Elementary eigenfunctions of He⁺ beside an antiproton at E = −1/18

An electron in ℝ³ has H = −½Δ − 2/r_A + 1/r_B in atomic units, with A and B fixed R apart. In ξ = (r_A+r_B)/R and η = (r_B−r_A)/R, some eigenfunctions are an exponential times a polynomial. At which distances does that happen for axial angular momentum 1 and energy −1/18? Which levels are these, and what bounds follow at other R?

Bounds are rounded outwards (lower ones down, upper ones up). Slacks come from the printed bounds.

Put p = (1/6)R and ψ = (x+iy)f(ξ)g(η), with AB along z. Then 2r_Ar_B(H + 1/18) acts on fg as X + Y, where
X = −(ξ²−1)∂² − 4ξ∂ + p²(ξ²−1) − 6pξ and Y = −(1−η²)∂² + 4η∂ + p²(1−η²) − 18pη,
the last coefficients being R times the charges' sum 1 and difference 3. A solution needs Xf = αf and Yg = −αg. With s = ξ − 1, X acts as follows on the powers of s that multiply e^(−ps):
1 → −2p − 2ps,
s → −4 + (2p − 4)s.
So it keeps polynomials of degree 1. In w = −η − 1, −Y has the same form, and keeps those of degree 7:
1 → −14p − 14pw,
w → −4 + (−10p − 4)w − 12pw²,
w² → −12w + (−6p − 10)w² − 10pw³,
w³ → −24w² + (−2p − 18)w³ − 8pw⁴,
w⁴ → −40w³ + (2p − 28)w⁴ − 6pw⁵,
w⁵ → −60w⁴ + (6p − 40)w⁵ − 4pw⁶,
w⁶ → −84w⁵ + (10p − 54)w⁶ − 2pw⁷,
w⁷ → −112w⁶ + (14p − 70)w⁷.

The leading minors of α minus the first tridiagonal matrix are
α + 2p,
α² + 4α − 4p².
The leading minors of α minus the second tridiagonal matrix begin
α + 14p,
α² + 24pα + 4α + 140p²,
α³ + 30pα² + 14α² + 284p²α + 120pα + 40α + 840p³ − 616p²,
α⁴ + 32pα³ + 32α³ + 344p²α² + 448pα² + 292α² + 1408p³α − 1024p²α + 1280pα + 720α + 1680p⁴ − 19712p³ − 11088p².
Eliminating α, the two determinants share a root, for p ≠ 0, exactly when 4096p¹⁰ − 542720p⁸ + 20378368p⁶ − 184000041p⁴ + 421838550p² − 81860625 = 0. That has 5 positive roots. The zeros of f on ξ > 1 and of g on |η| < 1 then say which level it is, by Sturm's theorem, and it is named after its united-atom limit.

p ≈ 0.4620, R₀ in [2.7721, 2.7722], α ≈ −4.20: f ≈ (ξ+0.22)e^(−pξ) has no node and g ≈ (η+25.87)(η+17.94)(η+12.34)(η+8.11)(η+4.90)(η+2.53)(η−0.48)e^(pη) has one node, so this is 3dπ.
p ≈ 1.783, R₀ in [10.699, 10.7], α ≈ 2.09: f ≈ (ξ−1.71)e^(−pξ) has one node and g ≈ (η+7.01)(η+4.97)(η+3.55)(η+2.49)(η+1.73)(η+1.22)(η−0.76)e^(pη) has one node, so this is 4dπ.
p ≈ 2.888, R₀ in [17.329, 17.33], α ≈ −8.11: f ≈ (ξ+0.71)e^(−pξ) has no node and g ≈ (η+4.25)(η+3.01)(η+2.16)(η+1.56)(η+1.17)(η−0.56)(η−0.88)e^(pη) has 2 nodes, so this is 4fπ.
p ≈ 7.040, R₀ in [42.24, 42.241], α ≈ 12.22: f ≈ (ξ−1.15)e^(−pξ) has one node and g ≈ (η+2.19)(η+1.71)(η+1.40)(η+1.18)(η+1.05)(η−0.76)(η−0.93)e^(pη) has 2 nodes, so this is 5fπ.
p ≈ 8.438, R₀ in [50.628, 50.629], α ≈ −18.99: f ≈ (ξ+0.89)e^(−pξ) has no node and g ≈ (η+1.80)(η+1.43)(η+1.19)(η+1.06)(η−0.65)(η−0.85)(η−0.96)e^(pη) has 3 nodes, so this is 5gπ.

By the virial theorem the product RE falls along a level as R grows. So (−1/18)R₀/R is a lower bound at every R < R₀, and an upper bound at every R > R₀. Here it is beside enclosures from long Laguerre and Legendre series with proved tails, the slack being its distance from their nearer end:
level | R | bound | enclosure | slack/(−E)
3dπ | 2.5 | E ≥ −0.06161 | [−0.05511, −0.05510] | 12%
3dπ | 3 | E ≤ −0.05133 | [−0.05607, −0.05606] | 8.4%
4dπ | 10 | E ≥ −0.05945 | [−0.05316, −0.05315] | 12%
4dπ | 11 | E ≤ −0.05403 | [−0.05657, −0.05656] | 4.5%
4fπ | 16 | E ≥ −0.06018 | [−0.05098, −0.05097] | 18%
4fπ | 18 | E ≤ −0.05348 | [−0.05780, −0.05779] | 7.5%
5fπ | 40 | E ≥ −0.05867 | [−0.05426, −0.05425] | 8.1%
5fπ | 45 | E ≤ −0.05214 | [−0.05701, −0.05700] | 8.5%
5gπ | 50 | E ≥ −0.05626 | [−0.05520, −0.05519] | 1.9%
5gπ | 55 | E ≤ −0.05113 | [−0.05782, −0.05781] | 12%